A spin-4 Bose gas with collision energies 8, 0, 8, 1, 3: bounds for all particle numbers

N bosons of spin f = 4 share one spatial mode, so each has 9 states. With n_F the number of pairs of total spin F = 0, 2, 4, 6, 8,
H = 8 n₀ + 8 n₄ + n₆ + 3 n₈.
Bound the ground-state energy E_N for every N, and the energy per pair e = lim 2E_N/N².

Bounds are rounded outwards (lower ones down, upper ones up), and the certificate's constant and x_F terms down. Gaps and percentages come from the printed numbers.

The energy per pair is linear in the fractions x_F of pairs with each F, and any condensate bounds it from above. In one Zeeman state the x_F are squared Clebsch–Gordan coefficients, and the energies are about 3 for |4⟩, 2.067 for |3⟩, 4.064 for |2⟩, 2.826 for |1⟩ and 3.528 for |0⟩. The lowest has x = (0, 0, 0, 7/15, 8/15). Among all superpositions of two Zeeman states, the following have the two lowest interior minima. The state √p |3⟩ + √(1 − p) |−2⟩ has (31/15) p² + (2906/715) (1 − p)² + (5101/2145) p(1 − p), which is at most 1.862 at p = 0.766. The state √p |3⟩ + √(1 − p) |−1⟩ has (31/15) p² + (8485/3003) (1 − p)² + (412/143) p(1 − p), which is at most 1.872 at p = 0.689. Varying all 9 amplitudes gives e ≤ 1.806, with x ≈ (0, 0.126, 0.031, 0.486, 0.357).

For k = 1, …, 8, the rank-k multipole's square, N + 2 Σ R_k(F) n_F with the 6j symbol R_k(F) = 9{4 4 F; 4 4 k}, isn't negative. So G_k = Σ R_k(F) x_F ≥ −1/(N − 1), which tends to 0. Minimizing over the x_F under such conditions bounds e from below. Start from e ≥ 0 at x₂ = 1, and each time impose the violated one that gains most. Bounds come from the unrounded minima.
1. G₃ = (−770 x₀ − 167 x₂ + 365 x₄ − 119 x₆ + 196 x₈)/770 is −0.217 there. Imposing G₃ ≥ 0 gives e ≥ 1.380, at x₂ = 196/363 and x₈ = 167/363. In its place, G₁ (which was −0.85) would give 0.944, G₆ (which was −0.51) would give 0.709 and G₄ (which was −0.15) would give 0.293.
2. G₆ = (2860 x₀ − 1469 x₂ + 1030 x₄ + 601 x₆ + 16 x₈)/2860 is −0.275 there. Imposing G₆ ≥ 0 gives e ≥ 1.633, at x₂ ≈ 0.176, x₆ ≈ 0.419 and x₈ ≈ 0.405. In its place, G₁ (which was −0.091) would give 1.460 and G₄ (which was −0.036) would give 1.425.
All 8 now hold. As Σ x_F = 1,
8 x₀ + 8 x₄ + x₆ + 3 x₈ ≥ 1.633 + 5.35 G₃ + 0.921 G₆ + 10.796 x₀ + 3.4992 x₄,
so for every N, 1.633 N(N − 1) − 6.271 N ≤ 2E_N ≤ 1.806 N(N − 1). This certificate is rounded.

Unrounded, the best condensate has G₁ ≈ 0.19, G₂ ≈ 4.6×10⁻⁵, G₃ ≈ 0.0032, G₄ ≈ 0.18, G₅ ≈ 0.26, G₆ ≈ 0.050, G₇ ≈ 0.070, G₈ ≈ 0.070. With its energy rounded up to 1.806, the excess of 0.173 over 1.633 comes from the certificate's terms (multiplier times value in the unrounded state), led by 3.4992·0.0311 for x₄ (63%), 0.921·0.0504 for G₆ (27%) and 5.35·0.00320 for G₃ (10%).

Any q of the bosons have at least the q-particle ground energy, so that energy per pair also bounds e. It can be taken for the plain H, or after subtracting the best multiples of the G_k.
q | levels | e ≥, plain | e ≥, with G_k | gap | time
2 | 5 | 0.000 | 1.633 | 12% | <1 ms
3 | 13 | 0.904 | 1.633 | 12% | 70 ms
4 | 33 | 1.076 | 1.660 | 10% | 0.1 s
6 | 151 | 1.440 | 1.703 | 7.4% | 0.3 s
8 | 526 | 1.535 | 1.715 | 6.5% | 0.8 s
Gaps are shares of 16/5 − 1.806, the gain over the mean pair energy. So 1.715 ≤ e ≤ 1.806, with the lower bound from the row q = 8, whose own certificate isn't printed. With the energy capped at that upper bound, the linear program proves that the optimal condensate has x₀ ≤ 0.017 and a spin per boson, √(20 G₁), of 1.32 to 2.53.

At finite N, the bounds on E_N are:
N | ≥ (same certificate) | ≥ (linear program at this N) | ≤ (diagonalization) | ≤ (condensate)
6 | 5.6 | 10.9 | 21.7 | 27.1
8 | 20.6 | 24.3 | 43.1 | 50.6
9 | 30.5 | 33.9 | 56.9 | 65.1
12 | 70.1 | 71.4 | 108.3 | 119.2
16 | 145.7 | 145.8 | 201.9 | 216.8